Sharing the field among bonds: the XYZ model in a field on an infinite chain with third-neighbour bonds

Each site has a spin ½ with Pauli matrices X, Y, Z, and a string is a product of these. H is the sum of h over all shifts of the site numbers. Enclose the ground-state energy per site, e₀, for
  (a) h = −18X₁X₂ − 8Y₁Y₂ − 10X₁X₄ − 5Y₁Y₄ − Z₁Z₄ − 36Z₁
  (b) h = −7X₁X₂ − 2Y₁Y₂ + 2Z₁Z₂ − 8X₁X₄ − 3Y₁Y₄ + Z₁Z₄ − 24Z₁
  (c) h = −4X₁X₂ − 4X₁X₄ − Y₁Y₄ − 2Z₁
  (d) h = −5X₁X₂ − 5X₁X₄ − Y₁Y₄ − 3Z₁

Bounds are rounded outwards (lower ones down, upper ones up). Percentages come from the rounded numbers as printed.

(a) Giving each term its own lowest eigenvalue, e₀ ≥ −78. On one bond, ZZ = q = ±1 is conserved, so YY = −qXX and the second Z is q times the first. That leaves two anticommuting strings, so xXX + yYY + zZZ with fields −b and −b′ has the lowest level qz − √((x − qy)² + (b + qb′)²), listed below for q = 1 and then −1. Each site's field may be divided among its bonds so as to raise the total. Split h, up to shifts, into the left sides of
  −18X₁X₂ − 8Y₁Y₂ − 12Z₁ − 12Z₂ ≥ min(−√(10² + 24²), −√(26² + 0²)) = −26
  −10X₁X₄ − 5Y₁Y₄ − Z₁Z₄ − 6Z₁ − 6Z₄ ≥ min(−1 − √(5² + 12²), 1 − √(15² + 0²)) = −14
So e₀ ≥ −40.

Both values of q tie on every bond, as these fields are tuned to make a product state exact. With ⟨Z⟩ = 2/3 and ⟨X⟩ = √5/3 on every site, ⟨h⟩ = −28·(5/9) − 4/9 − 36·(2/3) = −40. The bounds meet, so e₀ = −40.

(b) Term by term, e₀ ≥ −47. Split h, up to shifts, into the left sides of
  −7X₁X₂ − 2Y₁Y₂ + 2Z₁Z₂ − 6Z₁ − 6Z₂ ≥ min(2 − √(5² + 12²), −2 − √(9² + 0²)) = −11
  −8X₁X₄ − 3Y₁Y₄ + Z₁Z₄ − 6Z₁ − 6Z₄ ≥ min(1 − √(5² + 12²), −1 − √(11² + 0²)) = −12
So e₀ ≥ −23.

With ⟨Z⟩ = 2/3 and ⟨X⟩ = √5/3 on every site, ⟨h⟩ = −15·(5/9) + 3·(4/9) − 24·(2/3) = −23. The bounds meet, so e₀ = −23.

(c) Term by term, e₀ ≥ −11. Split h, up to shifts, into the left sides of
  −4X₁X₂ ≥ min(−√(4² + 0²), −√(4² + 0²)) = −4
  −4X₁X₄ − Y₁Y₄ − Z₁ − Z₄ ≥ min(−√(3² + 2²), −√(5² + 0²)) = −5
So e₀ ≥ −9.

For an upper bound, take these blocks side by side (unnormalized, with Z = 1 on ↑), repeated every two sites:
  7|↑⟩ + 6|↓⟩ on site 1, with ⟨X₁⟩ = 84/85, ⟨Y₁⟩ = 0, ⟨Z₁⟩ = 13/85
  7|↑⟩ + 6|↓⟩ on site 2, with ⟨X₂⟩ = 84/85, ⟨Y₂⟩ = 0, ⟨Z₂⟩ = 13/85
A term's mean is the product of its parts' means in the blocks. The terms of h and of its shift by 1 give e₀ ≤ [−4·(84/85)·(84/85) − 4·(84/85)·(84/85) − 2·(13/85) − 4·(84/85)·(84/85) − 4·(84/85)·(84/85) − 2·(13/85)]/2 ≤ −8.1187.

Hence −9 ≤ e₀ ≤ −8.1187, a gap of 11% of the trial energy's depth below the spectrum's mean (at 0). A ring of 12 sites gives −8.143 (uncertified).

(d) Term by term, e₀ ≥ −14. Split h, up to shifts, into the left sides of
  −5X₁X₂ ≥ min(−√(5² + 0²), −√(5² + 0²)) = −5
  −5X₁X₄ − Y₁Y₄ − (3/2)Z₁ − (3/2)Z₄ ≥ min(−√(4² + 3²), −√(6² + 0²)) = −6
So e₀ ≥ −11.

For an upper bound, take the state, repeated every two sites:
  7|↑↑⟩ + 6|↑↓⟩ + 6|↓↑⟩ + 5|↓↓⟩ on sites 2 and 5, with ⟨X₂⟩ = ⟨X₅⟩ = 72/73, ⟨Y₂⟩ = ⟨Y₅⟩ = 0, ⟨Z₂⟩ = ⟨Z₅⟩ = 12/73, ⟨X₂X₅⟩ = 71/73, ⟨Y₂Y₅⟩ = 1/73
The terms of h and of its shift by 1 give e₀ ≤ [−5·(72/73)·(72/73) − 5·(72/73)·(72/73) − 3·(12/73) − 5·(72/73)·(72/73) − 5·(71/73) − 1/73 − 3·(12/73)]/2 ≤ −10.2274.

Hence −11 ≤ e₀ ≤ −10.2274, a gap of 7.6% of the trial energy's depth below the spectrum's mean (at 0). A ring of 12 sites gives −10.238.